The transverse-field Ising model on a polyhedron of 10 triangles and 1 quadrilateral, at Γ = 2

With Pauli matrices on 8 sites, H = C − Γ Σ Xᵢ and C = Σ J ZᵢZⱼ over 17 bonds:
J = 2 on 1–4, 4–5, 7–8
J = 1 on 1–2, 2–3, 2–4, 3–6, 4–6, 5–6
J = −1 on 1–8, 2–7, 2–8, 3–4, 4–8, 5–8, 6–7, 6–8
Bound the lowest energy E₀.

Bounds are rounded outwards (lower ones down, upper ones up), and the values g(b) are rounded down before they are summed. Errors come from the printed bounds.

C is least, −10, in 4 configurations, such as {3,4,7} down, which frustrates 1–2, 2–7, 4–8, 5–6, 6–7. So −10 − 8×2 = −26 ≤ E₀ ≤ −16, the energy with every X = 1. Give each site half of its bonds' energy, of size at most ½Σ|J|. Xᵢ anticommutes with that, so E₀ ≥ −√(2² + 1.5²) − 3×√(2² + 2²) − 2×√(2² + 2.5²) − √(2² + 3.5²) − √(2² + 4²) ≥ −25.892. That ignores frustration. Sharing out only 0.45C, and bounding the rest by C's minimum, E₀ ≥ −0.55×10 − √(2² + 0.675²) − 3×√(2² + 0.9²) − 2×√(2² + 1.125²) − √(2² + 1.575²) − √(2² + 1.8²) ≥ −24.017.

No off-diagonal element is positive, so E₀ ≥ min Hψ/ψ over configurations, for any ψ > 0 (Barta). Take ψ = r^(C/2) with r = 0.834. If flipping site i raises C by 2bᵢ, then Hψ/ψ = Σ g(bᵢ) with g(b) = −b/2 − 2×0.834ᵇ, which is at least −4.469 at b = 8, −4.062 at 7, −3.674 at 6, −3.307 at 5, −2.968 at 4, −2.661 at 3, −2.392 at 2, −2.168 at 1, −2 at 0, −1.899 at −1, −1.876 at −2, −1.948 at −3, −2.134 at −4, −2.457 at −5, −2.944 at −6, −3.627 at −7, −4.545 at −8. The worst configuration at each value of C:
C | configurations | down spins of the worst | Hψ/ψ
−10 | 4 | {3,4,7} | g(6) + g(5) + g(3) + 2g(2) + 2g(1) + g(0) ≥ −20.762
−8 | 14 | {1,2,5,6,7} | g(8) + g(4) + g(3) + 2g(1) + 2g(0) + g(−1) ≥ −20.333
−6 | 26 | {1,3,4} | g(5) + 2g(3) + 2g(2) + g(0) + g(−1) + g(−2) ≥ −19.188
−4 | 24 | {2,3,4} | 2g(4) + g(3) + g(2) + g(1) + g(−1) + g(−2) + g(−3) ≥ −18.88
−2 | 44 | {1,3,4,5} | 2g(5) + g(3) + g(0) + 3g(−2) + g(−3) ≥ −18.851
0 | 54 | {1,2,5,6} | g(8) + g(3) + 2g(0) + 2g(−1) + g(−4) + g(−5) ≥ −19.519
2 | 26 | {3,7} | g(7) + g(1) + g(0) + 2g(−1) + 2g(−2) + g(−6) ≥ −18.724
4 | 24 | {7} | g(7) + g(0) + g(−1) + 2g(−2) + 2g(−3) + g(−4) ≥ −17.743
6 | 16 | {1,2,3,5,6} | g(6) + 2g(0) + 3g(−3) + g(−4) + g(−5) ≥ −18.109
8 | 10 | {1,2,4,5,6,7} | g(4) + g(1) + 2g(−1) + g(−3) + 2g(−4) + g(−8) ≥ −19.695
10 | 10 | {1…7} | g(4) + g(−1) + 3g(−3) + 2g(−4) + g(−6) ≥ −17.923
16 | 2 | {1,2,4,5,6} | g(1) + 2g(−3) + 3g(−4) + g(−7) + g(−8) ≥ −20.638
18 | 2 | {1…6} | g(−1) + 3g(−4) + 2g(−5) + g(−6) + g(−7) ≥ −19.786
So Barta's bound is E₀ ≥ −20.762.

The eigenvector certifies −18.62989 ≤ E₀ ≤ −18.62988. It has mean X ≈ 0.85, and weight ≈ 0.15 on the 4 minima of C. Optimized Barta and Rayleigh bounds, with sizes counted after symmetry, and errors from that upper end relative to the 2.62988 that it gains below −16:
  log ψ ∝ C (1 parameter): −20.747 (81%) and −18.516 (4.3%)
  a weight per bond (10 parameters): −19.562 (35%) and −18.582 (1.8%)
  + ZᵢZⱼ at distance 2 (18 parameters): −18.894 (10%) and −18.6269 (0.11%)
  + any function of each bᵢ (35 parameters): −18.692 (2.4%) and −18.6292 (0.026%)
Minimizing ⟨H⟩ subject only to ⟨O†O⟩ ≥ 0 needs no enumeration. It gives −18.899 (10%; 60 moments) with O spanned by 1 and single Paulis, −18.899 (10%; 145 moments) with bond ZZ too and −18.6330 (0.12%; 868 moments, 0.5 s) with all bond strings.

The two simple lower bounds at other fields, each retuned, with wC shared out among the sites and the rest bounded by C's minimum:
Γ | w | anticommutation ≥ | r | Barta ≥ | E₀ ≤
0.25 | 0.05 | −11.76 | 0.62 | −10.85 | −10.35
1 | 0.2 | −17.02 | 0.759 | −14.56 | −12.70
3 | 0.65 | −31.03 | 0.8735 | −27.68 | −25.83
10 | 1 | −82.69 | 0.9538 | −81.38 | −80.60